Choosing moments to bound the energy of a C₁₀H₁₀ non-Kekulé diradical with one triangle in the Hubbard model

The molecule is C₁₀H₁₀, with the SMILES [CH2]C(=C)C([CH2])=CC=C1C=C1. Its 10 carbons, numbered in that order, have one π orbital each, and the 10 bonds are 1–2–3, 4–5, 6–7–8–9–10, 2–4, 4–6 and 8–10. The Hamiltonian is H = −t Σ hᵢⱼ + U Σ nᵢ↑nᵢ↓, where hᵢⱼ = Σσ (c†ᵢσ cⱼσ + h.c.) hops along a bond. Here t = 1 and U = 6, so energies are in units of t.

E₀ is the lowest energy of this finite lattice model with 10 π electrons. Which of 11 families of constraints raise a lower bound on it most cheaply?

Bounds are rounded outwards (lower ones down, upper ones up). Unless stated otherwise, gaps and percentages come from the printed numbers.

The Hückel levels are −2.256, −2, −1.190, −0.618, 0, 0.356, 1 (twice), 1.618 and 2.090, so 10 free electrons close a shell below a gap of 0.356, at a total of −12.13. With the interaction, the best determinant found, which breaks spin symmetry with |n↑ − n↓| up to 0.95, gives E₀ ≤ −2.930, and a Lanczos vector of spin 0 over 63,504 determinants gives E₀ ≤ −3.854. Their difference, 0.924, serves as the correlation energy.

A ground state makes the matrix ⟨A†B⟩ positive semidefinite for A, B in any list of operators, and has ⟨A†(Σnᵢ − 10)⟩ = 0, so the least ⟨H⟩ under these conditions is a lower bound. The first list has 1, cᵢσ, nᵢ, nᵢ↑nᵢ↓, cᵢ↑cᵢ↓, the spins Sᵢ and their adjoints. Averaging over spin rotations and the four permutations of the atoms that preserve H leaves 224 unknown moments, and the bound is −11.416. No state has the optimal moments found. They make atom 2 empty, single and double with probabilities p₀ = 0.000, p₁ = 1.000 and p₂ = 0.000, for which Cauchy–Schwarz limits √(⟨h₁₂⟩² + ⟨h₂₃⟩² + ⟨h₂₄⟩²) to √(8p₁)(√p₀ + √p₂) = 0.00, yet they have √(1.325² + 1.325² + 0.692²) = 2.00.

At atom 2 the equations of motion are
  [c₂↑, H] = −c₁↑ − c₃↑ − c₄↑ + 6n₂↓c₂↑,
  [n₂↓c₂↑, H] = 6n₂↓c₂↑ − (n₂↓c₁↑ − S⁻₂c₁↓ + c†₁↓c₂↑c₂↓) − (n₂↓c₃↑ − S⁻₂c₃↓ + c†₃↓c₂↑c₂↓) − (n₂↓c₄↑ − S⁻₂c₄↓ + c†₄↓c₂↑c₂↓).
They suggest some of these 11 candidates, each taken together with adjoints, spin-rotated images and i ↔ j:
- Hubbard operators: nᵢ↓cᵢ↑ on the 10 atoms
- spin-flip hops: c†ᵢ↑cⱼ↓ on the 10 bonds
- triplet pairs: cᵢ↑cⱼ↑ on the 10 bonds
- spin-dressed electrons: Sᶻᵢcⱼ↑ + S⁻ᵢcⱼ↓ on the 10 bonds
- charge-dressed electrons: nᵢcⱼ↑ on the 10 bonds
- spin-3/2 operators: S⁺ᵢcⱼ↓ on the 10 bonds
- distant spin dressings: Sᶻᵢcₖ↑ + S⁻ᵢcₖ↓ on the 10 pairs i, k two bonds apart
- distant hops: c†ᵢσ cₖσ′ on the 10 pairs i, k two bonds apart
- three-site operators: the spin-½ parts of c†cc, one factor per atom, on the 11 connected triples
- three-site density matrices: ρ ⪰ 0 on the 11 connected triples
- stationarity conditions: ⟨[H, A†B]⟩ = 0, true of any eigenstate, for A and B of the form cᵢ↑ or nᵢ↓cᵢ↑

Each round tries every candidate left. The table gives the share of the remaining gap that it closes, and in brackets the moments that it adds. Of those that close at least 2% and a third of the round's largest share, the best per added moment is kept. A row ends when its family is kept. We stop after six rounds. Figures for sets whose bounds aren't printed use unrounded values.

candidate | round 1 | round 2 | round 3 | round 4 | round 5 | round 6
Hubbard operators | 83% (88)
spin-flip hops | 0.1% (120) | 0% (105) | 14% (88) | 0% (88) | 0% (68) | 0% (68)
triplet pairs | 0% (24) | 0% (24) | 0% (24) | 0% (24) | 0% (14) | 0% (14)
spin-dressed electrons | 0% (216) | 67% (285)
charge-dressed electrons | 71% (215) | 21% (284) | 8% (425) | 14% (425) | 24% (328) | 26% (328)
spin-3/2 operators | 0% (147) | 0% (131) | 36% (68)
distant spin dressings | 0% (216) | 18% (279) | 52% (440) | 27% (426) | 18% (396) | 14% (396)
distant hops | 1% (256) | 0% (241) | 34% (212) | 4% (212) | 0% (204) | 0% (204)
three-site operators | 0% (1121) | 13% (1404) | 52% (1891) | 29% (1884) | 23% (1704) | 24% (1693)
three-site density matrices | 88% (606) | 55% (560) | 61% (467) | 39% (467)
stationarity conditions | 0% (114) | <0.1% (81) | 1% (81) | 1% (81) | 12% (60)

round | added | moments | largest block | seconds for the kept set | E₀ ≥ | gap/correlation energy
1 | Hubbard operators | 312 | 16 | 0.1 | −5.138 | 139%
2 | spin-dressed electrons | 597 | 31 | 0.3 | −4.281 | 46%
3 | spin-3/2 operators | 665 | 31 | 0.4 | −4.128 | 30%
4 | three-site density matrices | 1132 | 31 | 2.0 | −4.021 | 18%
5 | stationarity conditions | 1192 | 31 | 2.0 | −4.001 | 16%
6 | charge-dressed electrons | 1520 | 46 | 4.3 | −3.963 | 12%

The spin-dressed electrons work together with the Hubbard operators: they raise the bound by under 0.001 in round 1, but by 0.857 in round 2. Once the Hubbard operators are in, the gain from three-site density matrices falls from 6.667 to 0.708. Leaving one family out of the final set multiplies its gap by 3.5 (Hubbard operators), 3.4 (spin-dressed electrons), 1.00 (spin-3/2 operators), 2.2 (three-site density matrices), 1.18 (stationarity conditions) and 1.35 (charge-dressed electrons).

Here are some uncertified moments of the optima found, beside the symmetry-averaged trial state's. Spin correlations are left out where the energy needn't fix them yet.

moment | round 1 | round 2 | round 6 | trial state
⟨n₂⟩ | 1.001 | 1.000 | 1.001 | 1.000
⟨n₄⟩ | 1.001 | 1.000 | 1.003 | 1.001
⟨n₅⟩ | 1.000 | 1.000 | 1.001 | 1.000
⟨n₆⟩ | 1.000 | 1.000 | 1.004 | 1.002
⟨n₁↑n₁↓⟩ | 0.030 | 0.032 | 0.032 | 0.032
⟨n₂↑n₂↓⟩ | 0.082 | 0.076 | 0.075 | 0.075
⟨n₄↑n₄↓⟩ | 0.078 | 0.075 | 0.077 | 0.075
⟨n₅↑n₅↓⟩ | 0.032 | 0.034 | 0.034 | 0.035
⟨n₆↑n₆↓⟩ | 0.057 | 0.059 | 0.062 | 0.055
⟨h₁₂⟩ | 0.901 | 0.827 | 0.795 | 0.796
⟨h₂₄⟩ | 0.708 | 0.623 | 0.549 | 0.537
⟨h₄₅⟩ | 0.921 | 0.869 | 0.833 | 0.859
⟨h₄₆⟩ | 0.808 | 0.754 | 0.774 | 0.700
⟨h₆₇⟩ | 0.912 | 0.860 | 0.814 | 0.694
⟨S₁·S₂⟩ | – | −0.446 | −0.401 | −0.402
⟨S₂·S₄⟩ | – | −0.298 | −0.179 | −0.180
⟨S₄·S₅⟩ | – | −0.478 | −0.432 | −0.450
⟨S₄·S₆⟩ | – | −0.380 | −0.339 | −0.310

The mean occupations per one-electron orbital, each rounded on its own, are:

level | round 1 | round 2 | round 6 | trial state
−2.256 | 1.850 | 1.707 | 1.692 | 1.674
−2.000 | 1.807 | 1.709 | 1.682 | 1.667
−1.190 | 1.629 | 1.591 | 1.561 | 1.530
−0.618 | 1.395 | 1.422 | 1.396 | 1.385
0.000 | 1.000 | 1.000 | 1.000 | 1.000
0.356 | 0.808 | 0.871 | 0.881 | 0.986
1.000 | 0.514 | 0.536 | 0.552 | 0.505
1.618 | 0.294 | 0.362 | 0.394 | 0.441
2.090 | 0.190 | 0.266 | 0.292 | 0.308

With the multipliers checked in interval arithmetic, the families kept give −3.963 ≤ E₀ ≤ −3.854. For other values of U, here is the bracket with the first list and Hubbard operators, and the share of it that one more family closes.

U | 1 | 2 | 4 | 8 | 16
E₀ ≤ | −9.618 | −7.757 | −5.268 | −3.002 | −1.562
E₀ ≥ | −9.956 | −8.446 | −6.457 | −4.218 | −2.375
spin-flip hops | 0% | 0% | 0% | 0% | 0%
triplet pairs | 0% | 0% | 0% | 0% | 0%
spin-dressed electrons | 63% | 66% | 67% | 67% | 69%
charge-dressed electrons | 24% | 22% | 22% | 21% | 17%
spin-3/2 operators | 0% | 0% | 0% | 0% | 0%
distant spin dressings | 47% | 32% | 22% | 15% | 8%
distant hops | 1% | 0% | 0% | 0% | 0%
three-site operators | 16% | 15% | 15% | 11% | 6%
three-site density matrices | 59% | 54% | 54% | 57% | 60%
stationarity conditions | 0.3% | 0.1% | 0% | 0% | 0%